Temple's inequality for the quantum Fredrickson–Andersen model on an open chain of three sites

The bonds ⟨ij⟩ are 1–2, 2–3. Each site is 0 or 1 (excited, at energy δ), and at least one is excited. A site flips with amplitude −g times its number of excited neighbours. Enclose the lowest eigenvalue E₀ for
  (a) g = 1; δ = −4
  (b) g = 1; δ = 4

Bounds on energies and overlaps are rounded outwards (lower ones down, upper ones up). Percentages come from the rounded numbers as printed.

(a) No off-diagonal element is positive, so by Perron–Frobenius some ground state is nonnegative and has every symmetry. Up to the site permutation (1 3), the amplitudes (with their weights) are ψ₁ on 100 (2), ψ₂ on 010 (1), ψ₃ on 110 (2), ψ₄ on 101 (1), ψ₅ on 111 (1). The weight w counts the configurations that share an amplitude. H is symmetric for the squared norm Σ wψ², and ⟨H⟩ = Σ wψ(Hψ)/Σ wψ². On the amplitudes, H acts as
  (Hψ)₁ = −4ψ₁ − ψ₃
  (Hψ)₂ = −4ψ₂ − 2ψ₃
  (Hψ)₃ = −ψ₁ − ψ₂ − 8ψ₃ − ψ₅
  (Hψ)₄ = −8ψ₄ − 2ψ₅
  (Hψ)₅ = −2ψ₃ − 2ψ₄ − 12ψ₅

Delete row and column 5. What is left maps (1, 2, 4, 1) to (−8, −16, −35, −8), so none of its levels is below the smallest entry-by-entry ratio of the second vector to the first (Barta). By interlacing, the second level of these equations is at least β = −35/4. Then ⟨(H − E₀)(H − β)⟩ ≥ 0 gives E₀ ≥ ⟨H⟩ − σ²/(β − ⟨H⟩), for a state of variance σ² with ⟨H⟩ < β (Temple), while E₀ ≤ ⟨H⟩.

ψ = (0, 0, 1, 2, 4) has Hψ = (−1, −2, −12, −24, −54), and
  ⟨ψ|ψ⟩ = 2 + 4 + 16 = 22
  ⟨ψ|Hψ⟩ = −24 − 48 − 216 = −288
  ⟨Hψ|Hψ⟩ = 2 + 4 + 288 + 576 + 2916 = 3786
So ⟨H⟩ = −288/22 = −144/11 ≤ −13.0909 and σ² = 3786/22 − (288/22)² ≈ 0.7190. In terms of the three sums, Temple's bound is (β⟨ψ|Hψ⟩ − ⟨Hψ|Hψ⟩)/(β⟨ψ|ψ⟩ − ⟨ψ|Hψ⟩), so E₀ ≥ [−(35/4)·(−288) − 3786]/[−(35/4)·22 + 288] = −2532/191 ≥ −13.2566.

ψ = (0, 1, 3, 6, 15) has Hψ = (−3, −10, −40, −78, −198), and
  ⟨ψ|ψ⟩ = 1 + 18 + 36 + 225 = 280
  ⟨ψ|Hψ⟩ = −10 − 240 − 468 − 2970 = −3688
  ⟨Hψ|Hψ⟩ = 18 + 100 + 3200 + 6084 + 39204 = 48606
So ⟨H⟩ = −3688/280 = −461/35 ≤ −13.1714 and σ² = 48606/280 − (3688/280)² ≈ 0.1063. Then E₀ ≥ [−(35/4)·(−3688) − 48606]/[−(35/4)·280 + 3688] = −8168/619 ≥ −13.1955. This state's squared overlap with the ground state is at least (β − ⟨H⟩)/(β − E₀) (Eckart), and so by the lower bound at least 0.994.

Hence −13.1955 ≤ E₀ ≤ −13.1714, a gap of 2.1% of the trial energy's depth below the best unsymmetrized configuration (at −12). Numerically (uncertified) E₀ ≈ −13.1835, so the upper bound has 50% of the slack.

(b) Now
  (Hψ)₁ = 4ψ₁ − ψ₃
  (Hψ)₂ = 4ψ₂ − 2ψ₃
  (Hψ)₃ = −ψ₁ − ψ₂ + 8ψ₃ − ψ₅
  (Hψ)₄ = 8ψ₄ − 2ψ₅
  (Hψ)₅ = −2ψ₃ − 2ψ₄ + 12ψ₅

Delete row and column 3. What is left maps (1, 1, 1, 1) to (4, 4, 6, 10), so β = 4.

ψ = (2, 3, 1, 0, 0) has Hψ = (7, 10, 3, 0, −2), and
  ⟨ψ|ψ⟩ = 8 + 9 + 2 = 19
  ⟨ψ|Hψ⟩ = 28 + 30 + 6 = 64
  ⟨Hψ|Hψ⟩ = 98 + 100 + 18 + 4 = 220
So ⟨H⟩ = 64/19 ≤ 3.3685 and σ² = 220/19 − (64/19)² ≈ 0.2327. Then E₀ ≥ [4·64 − 220]/[4·19 − 64] = 3.

ψ = (6, 12, 4, 0, 1) has Hψ = (20, 40, 13, −2, 4), and
  ⟨ψ|ψ⟩ = 72 + 144 + 32 + 1 = 249
  ⟨ψ|Hψ⟩ = 240 + 480 + 104 + 4 = 828
  ⟨Hψ|Hψ⟩ = 800 + 1600 + 338 + 4 + 16 = 2758
So ⟨H⟩ = 828/249 = 276/83 ≤ 3.3254 and σ² = 2758/249 − (828/249)² ≈ 0.0187. Then E₀ ≥ [4·828 − 2758]/[4·249 − 828] = 277/84 ≥ 3.2976. This state's squared overlap with the ground state is at least 0.960.

Hence 3.2976 ≤ E₀ ≤ 3.3254, a gap of 4.1% of the trial energy's depth below the best unsymmetrized configuration (at 4). Numerically E₀ ≈ 3.3217, so the lower bound has 87% of the slack.